Is there a gap in a qubit chain with the move 0111 ↔ 1110?

Each site of an infinite chain has the states |0⟩, |1⟩, and H = Σhᵢ, where hᵢ acts on 4 consecutive sites as 3P₁ + P₂, with orthogonal projectors on
P₁: |0111⟩ − 2|1110⟩
P₂: the span of |0011⟩, |1010⟩, |1011⟩
Bound Δ, the infimum of the positive spectrum over all finite defects and domain walls between zero-energy states.

All bounds are rounded outwards (lower ones down, upper ones up). The percentage width comes from the printed bounds, as does the percentage after “at least”, which is rounded down.

The moves conserve the count N(1). Up to period 3, the repeating patterns on which no term acts are 0, 1 and 001.

Upper bounds. H maps a finite defect in such patterns only to other shapes and positions of it, and any positive level among these is at least Δ (z is the Bloch phase per step, tried at ±1). A search of hundreds of defects for low levels gave these examples:
- …111 0 111… only hops, in steps of 3. On it 5H = 20 − 6z − 6z⁻¹. At z = 1 this is 8/5.
- …000 11 000… cannot move. On it H = 1.

On 5 sites, h₁+h₂ splits the strings on which it acts into connected classes:
00011 (and 9 more with this spectrum): 1
00111 01110 11100: [[8,−6,0], [−6,15,−6], [0,−6,12]]/5, characteristic polynomial 25x³ − 175x² + 324x − 144, eigenvalues 0.654, 2.05, 4.29
01111 11101: [[3,−6], [−6,12]]/5, eigenvalues 0, 3
10111 11110: [[8,−6], [−6,12]]/5, characteristic polynomial 5x² − 20x + 12, eigenvalues (10 − 2√10)/5, (10 + 2√10)/5

On 7 sites, h₁+h₂+h₃+h₄ has these lowest classes:
0001111 0011101 0111001 1110001: [[8,−6,0,0], [−6,20,−6,0], [0,−6,15,−6], [0,0,−6,12]]/5, characteristic polynomial 25x⁴ − 275x³ + 988x² − 1332x + 576, eigenvalues 0.860, 1.50, 3.40, 5.23
0100111 0101110 0111100 1110100: [[8,−6,0,0], [−6,20,−6,0], [0,−6,15,−6], [0,0,−6,17]]/5, characteristic polynomial 125x⁴ − 1500x³ + 6015x² − 9200x + 4452, eigenvalues 0.920, 1.87, 3.90, 5.31
0101111 0111101 1110101 (and 1 more with this spectrum): [[8,−6,0], [−6,15,−6], [0,−6,17]]/5, characteristic polynomial 25x³ − 200x² + 439x − 228, eigenvalues 0.754, 2.61, 4.64
0111111 1110111 1111110: [[3,−6,0], [−6,20,−6], [0,−6,12]]/5, characteristic polynomial 25x³ − 175x² + 264x − 36, eigenvalues 0.151, 1.94, 4.91
1001111 1011101 1111001 (and 1 more with this spectrum): [[8,−6,0], [−6,20,−6], [0,−6,12]]/5, characteristic polynomial 25x³ − 200x² + 424x − 240, eigenvalues 0.918, 2.10, 4.98
1101111 1111101: [[8,−6], [−6,12]]/5, characteristic polynomial 5x² − 20x + 12, eigenvalues (10 − 2√10)/5, (10 + 2√10)/5

A short certificate, checked exactly, is M = 0.24{h₁,h₂} + 0.19{h₂,h₃} + 0.23{h₃,h₄} + 0.34{h₄,h₅} + 0.12{h₁,h₃} + 0.55{h₂,h₄} + 0.33{h₃,h₅} + 0.38{h₁,h₄} + 0.62{h₂,h₅} + {h₁,h₅} + ΣᵢΣ_P aᵢ(P) g(P) Pᵢ ≥ 0, where h = Σg(P) P:
projector | g | a₁, a₂, a₃, a₄, a₅ | g − Σa
P₁ | 3 | 0.48, 0.6, 0.14, 0.47, 0.5 | 0.81
P₂ | 1 | 0.03, 0.02, 0.08, 0.05, 0.01 | 0.81
The anticommutators have total weight 1 at each distance up to 4, as in H², and farther terms commute and have products ≥ 0. So the translates of M add up to at most H² − 0.81H, and Δ ≥ 0.81.

Lower bounds. Let εₘ be the least nonzero level of m consecutive terms with open ends. Terms more than 3 apart commute, so their products are ≥ 0, and ‖h‖ ≤ 3. Squaring the block and adding its translates, as Knabe did, then gives Δ ≥ (mεₘ − 3² × 3)/(m − 3), which no length below makes positive. More flexibly, a semidefinite program makes Σᵢⱼhᵢhⱼ/(m − |i − j|) − γΣhᵢ/m + Y⊗1 − 1⊗Y ≥ 0 on the block, where Y acts on the excited states of m − 1 terms, within each class of strings that they connect. Over all translates Y cancels and only distant products are missing, so H² ≥ γH and Δ ≥ γ.
m | largest matrix | εₘ ≥ | in the class of | unknowns in Y | γ | seconds
4 | 5 | 0.1511 | 0111111 | 61 | 0.913 | 0.3
5 | 6 | 0.1511 | 01111111 | 154 | 0.960 | 0.7
6 | 10 | 0.1739 | 011111111 | 379 | 0.999999 | 2
7 | 15 | 0.1732 | 0111111111 | – | not run | 0.2
8 | 21 | 0.1732 | 01111111111 | – | not run | 0.3
9 | 28 | 0.1761 | 011111111111 | – | not run | 0.7

What mattered at m = 6. Each version of that inequality is limited by a worst block state (uncertified), whose products at distance 0, 1, … add up to about the best γ, in units of its energy. With Y = 0 it has 37, ≈0, 52, 8, ≈0, 3% of its energy on successive terms, whereas Y forces equal shares.
version | % of its energy in the leading parts of h | products by distance | γ
Y = 0 | P₂: 55, P₁: 45 | 1.890, 0.364, −2.278, −0.793, ≈0, ≈0 | none
no products beyond distance 3 | P₂: 98, P₁: 2 | 1.041, 0.196, −0.293, −0.024 | 0.920
full | P₂: 100 | 1.000, ≈0, ≈0, ≈0, ≈0, ≈0 | 0.999999

So 0.999999 ≤ Δ ≤ 1, a width of under 0.001% of the upper bound. The level ε₉ ≤ 0.1762, with 26, ≈0, 62, 3, ≈0, 8, <1, ≈0, 1% of its energy on successive terms, lies at least 82% below Δ: the ends put it inside the bulk gap.